Hydrogen in an octant of a ball with a Robin wall: Temple and Lehmann bounds

In atomic units, H = −½∇² − 1/r acts in the 3D continuum region r < 8, 0 < θ < π/2, 0 < φ < π/2, with ∂ψ/∂r = −0.25ψ at r = 8 and ψ = 0 on the flat part of the boundary. Enclose E, the lowest level with the angular factor sin²θ cos θ sin 2φ. Levels are counted within that sector.

Bounds, including intermediate ones, are rounded outwards (lower ones down, upper ones up). Gaps come from the printed numbers.

If E < ρ ≤ E₂, the second level, then (H − E)(H − ρ) ≥ 0. That gives Temple's E ≥ ⟨H⟩ − variance/(ρ − ⟨H⟩) whenever ⟨H⟩ < ρ. A polynomial with one node whose local energy Hψ/ψ is proved to exceed 0.396 shows that E₂ does too. Rounding down, take ρ = 0.39.

The angular factor is an eigenfunction of the angular Laplacian with eigenvalue −12. Put r = 8x and write the radial function as r³ f(x). On 0 < x < 1,
  Hf = [−x f″ − 8f′ − 16f]/(128x).
The measure is x⁸ dx, and f needs f′(1) = −5f(1). The first three basis functions are
  f₁ = 6 − 5x,  Hf₁ = −(7/16)/x + 5/8
  f₂ = 7x − 6x²,  Hf₂ = −(7/16)/x − 1/32 + (3/4)x
  f₃ = 8x² − 7x³,  Hf₃ = −9/8 + (41/64)x + (7/8)x²
i, j | ⟨fᵢ, fⱼ⟩ | ⟨fᵢ, Hfⱼ⟩ | ⟨Hfᵢ, Hfⱼ⟩
1, 1 | 3/11 | 11/576 | 11/4608
1, 2 | 27/110 | 149/7920 | 115/36864
2, 2 | 32/143 | 623/31680 | 4463/1013760
1, 3 | 191/858 | 97/5280 | 1891/506880
2, 3 | 8/39 | 5509/274560 | 11173/2027520
3, 3 | 37/195 | 581/27456 | 62687/8785920

Alone, f₁ has ⟨H⟩ = 121/1728 ≈ 0.07002 and variance 0.003850. Subtracting 0.003850/0.3200 ≈ 0.01203 gives E ≥ 0.0579.
The 2×2 secular equation 1133568ε² − 581696ε + 31343 = 0 has roots 0.061175 and 0.45198 (rounded up), so E ≤ 0.061175. Lehmann's vector, which maximizes the Temple bound, is near
  f = 7f₁ − 4f₂ = 42 − 63x + 24x²,
  Hf = −(21/16)/x + 9/2 − 3x,
with ⟨H⟩ = 9009/146368 ≈ 0.061550 and variance 1.861e-4. Subtracting 1.861e-4/0.3285 ≈ 0.000567 gives E ≥ 0.060983.
The 3×3 secular equation ε³ − 1.5312166ε² + 0.51549243ε − 0.025979458 ≈ 0 has roots 0.061015, 0.39660 and 1.0737 (rounded up), so E ≤ 0.061015. Lehmann's vector is near
  f = 36f₁ − 34f₂ + 9f₃ = 216 − 418x + 276x² − 63x³,
  Hf = −(7/8)/x + 215/16 − (1263/64)x + (63/8)x²,
with ⟨H⟩ ≈ 0.0610276 and variance 4.466e-6. Subtracting 4.466e-6/0.3290 ≈ 0.0000136 gives E ≥ 0.0610140.

More polynomials close the gap, which is given relative to Δ = E₂ − E ≈ 0.335:
functions | Ritz upper | Temple with Ritz's vector | Lehmann lower | gap/Δ | seconds
1 | 0.071 | 0.057 | 0.057 | 0.042 | 0.001
2 | 0.06118 | 0.06065 | 0.06099 | 5.7e-4 | 0.002
3 | 0.06101500 | 0.06101359 | 0.06101413 | 2.6e-6 | 0.003
4 | 0.061014811 | 0.061014763 | 0.061014779 | 9.6e-8 | 0.004

Local-energy bounds on the same level with ∂ψ/∂r = −σψ at r = 8:
σ | lower | upper
0 | 0.00742 | 0.00743
0.1 | 0.03214 | 0.03215
1 | 0.12807 | 0.12808
∞ (ψ = 0) | 0.18782 | 0.18783